Bounds on the lowest ²Σ⁺ and ⁴Π levels of CH₂⁵⁺ (line, R = 1 bohr)

Three electrons move in the continuum around fixed nuclei: C, H(1) and H(2) lie on a line in that order, with spacing R, where R = 1. In atomic units Ĥ = h₁ + h₂ + h₃ + 1/r₁₂ + 1/r₁₃ + 1/r₂₃, with h = −∇²/2 − 6/r_C − 1/r_H(1) − 1/r_H(2). Energies omit the nuclear repulsion, 1/1 + 6/1 + 6/2 = 10. The point group is C∞v, of whose rotations about the z axis only multiples of 45° are used to sort the states. In each of the sectors ²Σ⁺ (totally symmetric) and ⁴Π (transforming like x), the levels are E₀ ≤ E₁ ≤ …, with each multiplet counted once. Enclose E₀.

Bounds are rounded outwards (lower ones and ρ down, upper ones up). Percentage gaps come from the printed numbers.

The simplest bound unites the centres. With the hydrogen-like g_A = −∇²/2 − 8/r_A, h = (3/4)g_C + (1/8)g_H(1) + (1/8)g_H(2), so dropping the repulsion and filling each g's shells gives at least −72 for doublets (1s² 2s) and −48 for quartets (1s 2s 2p). The states of h below −1.55 are counted by the eigenvalues above 1 of its Birman–Schwinger kernel. Expanding that in 1950 Sturmians, with a bound on the rest, shows that eigenvalue number 31 is at most 0.976, so there are only 30: 10×σ + 6×π + 3×δ + φ. Gaussian orbitals |i⟩ approximate those, and 6×σ + 3×π + δ more allow for correlation. Bounds on their residuals prove h ≥ Σ eᵢ|i⟩⟨i| − 1.55(1 − P), where P projects on all 44. These are the main ones used below, with their radius about the centre of charge, their mean inverse distance from each kind of centre (which shows where they sit) and their e:

orbital | √⟨r²⟩ | ⟨1/r_C⟩ | ⟨1/r_H(1)⟩ | ⟨1/r_H(2)⟩ | e
1σ | 0.470 | 6.00 | 1.00 | 0.50 | −19.505
2σ | 0.796 | 1.44 | 1.79 | 0.75 | −6.776
1π | 0.928 | 1.54 | 0.90 | 0.50 | −5.863
3σ | 1.20 | 1.55 | 0.66 | 0.41 | −5.552
4σ | 1.5 | 0.86 | 1.13 | 1.34 | −4.125
2π | 1.6 | 0.77 | 0.85 | 0.65 | −3.352
5σ | 1.8 | 0.73 | 0.86 | 0.53 | −3.202
1δ | 1.7 | 0.74 | 0.64 | 0.45 | −3.026
1φ | 2.6 | 0.45 | 0.43 | 0.36 | −1.847

Without repulsion a configuration has its bare energy, the sum of its e. Bazley's projection restores part of the repulsion: by Cauchy–Schwarz, 1/r₁₂ is at least the operator that is (Q r₁₂ Q)⁻¹ on a set Q of orbital pairs and 0 elsewhere. One use of it is to split Ĥ into pairs, as half the sum of hᵢ + hⱼ + 2/rᵢⱼ. Each term is then above −24.068 (³Σ⁺) as a triplet and −32.504 (¹Σ⁺) as a singlet. That gives (3/4)(−24.068 − 32.504) ≥ −42.429 for doublets, which have on average 3/2 pairs of each kind, and (3/2)(−24.068) ≥ −36.102 for quartets, whose three pairs are all triplets. With the three projected repulsions kept together, a state with an electron outside P is only known to lie above the other two electrons' bound plus that electron's −1.55. That is a ceiling on the bounds, at −35.657 − 1.55 = −37.207 for doublets and −25.117 − 1.55 = −26.667 for quartets. With all pairs in Q, the sectors with the lowest bounds are:

sector | lowest configuration | bare | configurations | E₀ ≥
²Σ⁺ | (1σ)² 2σ | −19.505 − 19.505 − 6.776 = −45.786 | 3328 | −40.174
²Π | (1σ)² 1π | −19.505 − 19.505 − 5.863 = −44.873 | 4741 | −39.025
²Δ | (1σ)² 1δ | −19.505 − 19.505 − 3.026 = −42.036 | 3508 | −37.403
²Φ | (1σ)² 1φ | −19.505 − 19.505 − 1.847 = −40.857 | 2349 | ceiling
⁴Π | 1σ 2σ 1π | −19.505 − 6.776 − 5.863 = −32.144 | 2245 | −28.881
⁴Σ⁺ | 1σ 2σ 3σ | −19.505 − 6.776 − 5.552 = −31.833 | 1412 | −28.811
⁴Σ⁻ | 1σ (1π)² | −19.505 − 5.863 − 5.863 = −31.231 | 1076 | −27.778
⁴Δ | 1σ 2σ 1δ | −19.505 − 6.776 − 3.026 = −29.307 | 1628 | −26.916
⁴Φ | 1σ 1π 1δ | −19.505 − 5.863 − 3.026 = −28.394 | 1085 | ceiling

The next bare energies in ²Σ⁺ are (1σ)² 3σ at −44.562, (1σ)² 4σ at −43.135 and (1σ)² 5σ at −42.212. The next bare energies in ⁴Π are 1σ 1π 3σ at −30.920, 1σ 2σ 2π at −29.633 and 1σ 1π 4σ at −29.493. With Q limited to pairs of the lowest orbitals (57 s in all), the ceiling and the first two levels' bounds are:

orbitals | ²Σ⁺ ceiling | E₀ ≥ | E₁ ≥ | ⁴Π ceiling | E₀ ≥ | E₁ ≥
2 | −37.786 | −41.789 | −40.916 | −26.919 | −31.111 | −30.922
4 | −37.780 | −41.783 | −40.908 | −26.797 | −29.775 | −29.165
5 | −37.731 | −40.860 | −40.307 | −26.792 | −29.160 | −28.595
8 | −37.719 | −40.815 | −39.587 | −26.757 | −29.115 | −28.060
13 | −37.712 | −40.795 | −39.576 | −26.749 | −29.070 | −27.912
18 | −37.693 | −40.761 | −39.519 | −26.736 | −29.055 | −27.877
30 | −37.686 | −40.749 | −39.499 | −26.734 | −29.038 | −27.854
37 | −37.591 | −40.608 | −39.344 | −26.699 | −28.957 | −27.766
44 | −37.207 | −40.174 | −38.901 | −26.667 | −28.881 | −27.684

For a normalized ψ of K symmetrized correlated Gaussians, λ = ⟨Ĥ⟩ is an upper bound and r = (Ĥ − λ)ψ is the residual. If λ < ρ ≤ E₁, then (Ĥ − E₀)(Ĥ − ρ) ≥ 0, which gives Temple's E₀ ≥ λ − ‖r‖²/(ρ − λ). Even with half its kinetic energy, h is certified to stay above −40. So with T the electrons' kinetic energy and any s > 0, Ĥ + c ≥ (T + s)/2 for c = 120 + s/2. Dividing the product by Ĥ + c discounts the residual's short wavelengths, and gives the weighted bound E₀ ≥ λ − μ(ρ + c)/(ρ − λ) for a certified μ ≥ 2⟨r|(T + s)⁻¹|r⟩. Both norms are rounded up far enough to cover the rounding of λ.

²Σ⁺ has ρ = −38.91, s = 50 and c = 145:

K | λ | ‖r‖² | μ | Temple's bound | weighted bound | seconds
4 | −39.539 | 401 | 0.402 | −677.1 | −107.343 | 0.3
8 | −39.737 | 324 | 0.227 | −431.6 | −68.858 | 0.6
16 | −39.842 | 215 | 0.0974 | −270.6 | −50.930 | 1.5
32 | −39.890 | 104 | 0.0311 | −146.1 | −43.257 | 4.8
64 | −39.906 | 59.3 | 0.00664 | −99.5 | −40.614 | 14
128 | −39.909 | 27.8 | 0.00136 | −67.8 | −40.054 | 39
256 | −39.9099 | 15.8 | 0.000218 | −55.8 | −39.9331 | 170

In the last row ρ − λ = 0.9999, so the weighted bound subtracts 0.000218·106.09/0.9999 ≤ 0.0232.

⁴Π has ρ = −27.684, s = 50 and c = 145 (its Gaussians also reach ⁴Φ, which Bazley's bound puts above −26.667):

K | λ | ‖r‖² | μ | Temple's bound | weighted bound | seconds
2 | −27.869 | 385 | 1.09 | −2109.0 | −719.083 | 0.2
4 | −28.433 | 280 | 0.377 | −402.3 | −87.483 | 0.4
8 | −28.659 | 200 | 0.189 | −233.8 | −51.401 | 1.0
16 | −28.780 | 109 | 0.0803 | −128.3 | −37.376 | 2.7
32 | −28.829 | 82.7 | 0.0280 | −101.1 | −31.698 | 8.1
64 | −28.846 | 45.2 | 0.00875 | −67.8 | −29.730 | 25
128 | −28.850 | 26.3 | 0.00231 | −51.5 | −29.083 | 90

In the last row ρ − λ = 1.166, so the weighted bound subtracts 0.00231·117.316/1.166 ≤ 0.233.

Here are the lower bounds together. In brackets is each one's gap to the best upper bound, relative to the ionization energy (the ion's ground energy, from a separate trial function, less this level's upper bound: −35.414 + 39.909 = 4.495 for ²Σ⁺) and the mean electron repulsion (3.026 for ⁴Π).

method | ²Σ⁺ | ⁴Π
united centres | −72 (714%) | −48 (633%)
bare | −45.786 (131%) | −32.144 (109%)
pairs | −42.429 (56%) | −36.102 (240%)
Bazley, 44 orbitals | −40.174 (5.9%) | −28.881 (1.0%)
Temple | −55.8 (354%) | −51.5 (749%)
weighted | −39.9331 (0.52%) | −29.083 (7.7%)
E₀ ∈ | [−39.9331, −39.9099] | [−28.881, −28.850]

⁴Π − ²Σ⁺ is in [11.0289, 11.0831], and the first row whose bound on ⁴Π proves that order is "bare". Adding 10 for the centres puts ²Σ⁺ above −29.934, at least 2.913 above separated ground-state C⁴⁺ + H + H⁺ (at most −(6 − 5/16)² − 1/2 ≤ −32.847, by a screened 1s² trial function). Adding 10 for the centres puts ⁴Π above −18.881, at least 0.119 above separated ground-state C⁵⁺ + H + H (−18 − 1/2 − 1/2 = −19). The lowest doublet is ²Σ⁺, as the same methods give ²Π ≥ −39.025, ²Δ ≥ −37.403 and at least −37.207 in every other sector. The lowest quartet is ⁴Π, as the same methods give ⁴Σ⁺ ≥ −28.811, ⁴Σ⁻ ≥ −27.778, ⁴Δ ≥ −26.916 and at least −26.667 in every other sector. The last trial functions have these means, which are not bounds (Σ runs over the electrons or their pairs, and equivalent centres are averaged):

state | kinetic energy | r₁₂ | Σ1/rᵢⱼ | Σ1/r_C | Σ1/r_H(1) | Σ1/r_H(2)
²Σ⁺ | 35.119 | 0.935 | 5.442 | 12.465 | 3.768 | 1.912
⁴Π | 24.432 | 1.22 | 3.026 | 8.477 | 3.608 | 1.837